TM gap above band 4 of a rectangular photonic crystal of round rods, with plane group pg

Light in the plane of an infinite crystal obeys −∇²E = (2πν)² εE, for the field perpendicular to the plane, where ν is 1 over the vacuum wavelength. The cell is spanned by perpendicular vectors of lengths 1 and 1.5. With centres in fractional coordinates, ε = 6 in discs of radius 0.14 centred at (0.4, 1/4) and (0.6, 3/4); ε = 6 in discs of radius 0.1 centred at (0.1, 0.9) and (0.9, 0.4); and ε = 1 elsewhere. Bound max ν₄(k) and min ν₅(k) over the Brillouin zone.

Bounds, including that on |k|, are rounded outwards (lower ones down, upper ones up). So are the percentages that bound gap/midgap, which come from the printed bounds on ν.

Wave vectors are listed in the reciprocal basis, so exp(2πi G·r) is periodic for integers G = (h, j), and |G|² = h² + (4/9)j². The discs fill f = 2×π×0.14²/1.5 ≈ 0.08210 and 2×π×0.1²/1.5 ≈ 0.04189 of the cell. So ε has mean 1.620 and Fourier coefficients 5 × Σ f F S, where F = 2J₁(x)/x at x = 2π|G| × radius, and S is the mean of exp(−2πi G·r) over the centres. These are the first few, with each entry calculated from unrounded values:

G | G² | x | F | S | coefficient
(0, 1) | 4/9 | 0.59, 0.42 | 0.958, 0.978 | 0, 0 | 0
(1, 0) | 1 | 0.88, 0.63 | 0.906, 0.951 | −0.809, 0.809 | −0.140
(1, 1) | 13/9 | 1.06, 0.76 | 0.867, 0.930 | −0.588, 0.345 − 0.476i | −0.142 − 0.093i
(0, 2) | 16/9 | 1.17, 0.84 | 0.838, 0.915 | −1, 0.309 + 0.951i | −0.285 + 0.182i
(1, 2) | 25/9 | 1.47, 1.05 | 0.754, 0.869 | 0.809, 0.25 + 0.769i | 0.296 + 0.140i
(2, 0) | 4 | 1.76, 1.26 | 0.660, 0.815 | 0.309, 0.309 | 0.136
(0, 3) | 4 | 1.76, 1.26 | 0.660, 0.815 | 0, 0 | 0

Write [g] for a function's matrix in the kept plane waves. Ritz's method, with [ε], gives upper bounds. By Cauchy–Schwarz, multiplication by a positive g is at least the operator that is [1/g]⁻¹ on those waves and 0 on the rest. Apply that to g = c − ε, with a constant c > 6. The omitted waves then decouple and see ε = c. So replacing [ε] by c − [1/g]⁻¹ gives lower bounds, so long as each omitted wave has |k + G|² ≥ cν².

Symmetry and time reversal leave 1/4 of the zone, a quadrilateral with corners Γ = (0, 0), Y = (0, 1/2), X = (1/2, 0) and S = (1/2, 1/2). There |k| ≤ 0.601, so c = (least omitted |G| − 0.601)²/0.91², rounded down, serves up to ν = 0.91. Where a coarse search puts the edges:

waves | next G² | c | ν₄ at Γ | ν₅ at (3/8, 0) | time
15 | 4 | 2.36 | ≤ 0.659, no lower bound | ≤ 0.747, no lower bound | 4 ms
47 | 97/9 | 8.68 | [0.600, 0.637] | [0.695, 0.739] | 12 ms
133 | 256/9 | 27 | [0.6286, 0.6336] | [0.7298, 0.7330] | 75 ms
349 | 676/9 | 78.5 | [0.6321, 0.6332] | [0.73200, 0.73261] | 0.8 s

With 349 waves, the symmetry points and corners have:

k | vacuum ν² | ν₄ | ν₅
Γ | 0, 4/9 (×2), 1 (×2) | [0.632, 0.634] | [0.770, 0.772]
Y | 1/9 (×2), 1 (×2), 10/9 (×4) | [0.622, 0.624] | [0.856, 0.858]
X | 1/4 (×2), 25/36 (×4) | [0.581, 0.583] | [0.753, 0.754]
S | 13/36 (×4), 5/4 (×4) | [0.484, 0.486] | [0.830, 0.832]

The quadratic form is convex in k. So on a triangle, the top Ritz value in the centre's four lowest states is greatest at a corner, and bounds ν₄ from above. Five triangles give ν₄ ≤ 0.6760, as the worst cell keeps the better bound that the same test gave on a larger cell, from which it was cut:

corners | its ν there | bound kept from a larger cell
Γ, Y, (1/4, 1/4) | 0.6498, 0.6500, 0.6157 | –
Γ, (1/4, 0), (1/4, 1/4) | 0.6668, 0.5925, 0.6190 | –
(1/4, 0), X, (1/4, 1/4) | 0.5970, 0.6085, 0.6024 | –
(1/4, 1/4), Y, S | 0.6035, 0.6914, 0.5311 | 0.6760 on Γ, Y, S
(1/4, 1/4), X, S | 0.6134, 0.6188, 0.5088 | –

For ν₅, take the lower-bound form, replace it by its tangent in k at the centre, and add a large penalty, of rank four, on its own four lowest states there. The least eigenvalue is then at most ν₅², and concave in k, so it's least at a corner. Five triangles give ν₅ ≥ 0.7121:

corners | its ν there
Γ, Y, (1/4, 1/4) | 0.7352, 0.8294, 0.7370
Γ, (1/4, 0), (1/4, 1/4) | 0.7472, 0.7269, 0.7339
(1/4, 0), X, (1/4, 1/4) | 0.7214, 0.7176, 0.7423
(1/4, 1/4), Y, S | 0.7500, 0.8124, 0.7763
(1/4, 1/4), X, S | 0.7352, 0.7121, 0.8026

Now bisect the worst cell repeatedly, each half keeping its parent's bound if that is better.

triangles | max ν₄ ≤ | min ν₅ ≥ | gap/midgap ≥ | time
2 + 2 | 0.7166 | 0.6530 | not proved | 0.6 s
5 + 5 | 0.6760 | 0.7121 | 5.2% | 2.1 s
20 + 20 | 0.6376 | 0.7291 | 13.3% | 8.5 s
80 + 80 | 0.6333 | 0.7299 | 14.1% | 39 s
240 + 80 | 0.6332 | 0.7299 | 14.1% | 56 s

So 0.6332 < ν < 0.7299 has no TM mode. Conversely ν₄ ≥ 0.6321 at Γ and ν₅ ≤ 0.7306 at (21/64, 0), which encloses both edges and limits the ratio to 14.5%. Before rounding, the cutoff's uncertainty in those two levels makes up nearly all of the enclosures' combined width. Those two Ritz states hold 81% and 26% of their electric energy where ε = 6.

TE modes fill this gap: band 3 runs from below 0.561 at S to above 0.871 at Y.

With 147 waves and other sizes:

radius | max ν₄ | min ν₅
0.125, 0.085 | [0.665, 0.674] | [0.748, 0.754]
0.135, 0.095 | [0.638, 0.647] | [0.734, 0.740]
0.145, 0.105 | [0.615, 0.622] | [0.717, 0.724]
0.155, 0.115 | [0.594, 0.601] | [0.699, 0.706]

Raising ε anywhere lowers every frequency, so 0.674 < ν < 0.699 stays free of TM modes even if each radius errs independently by up to 0.015.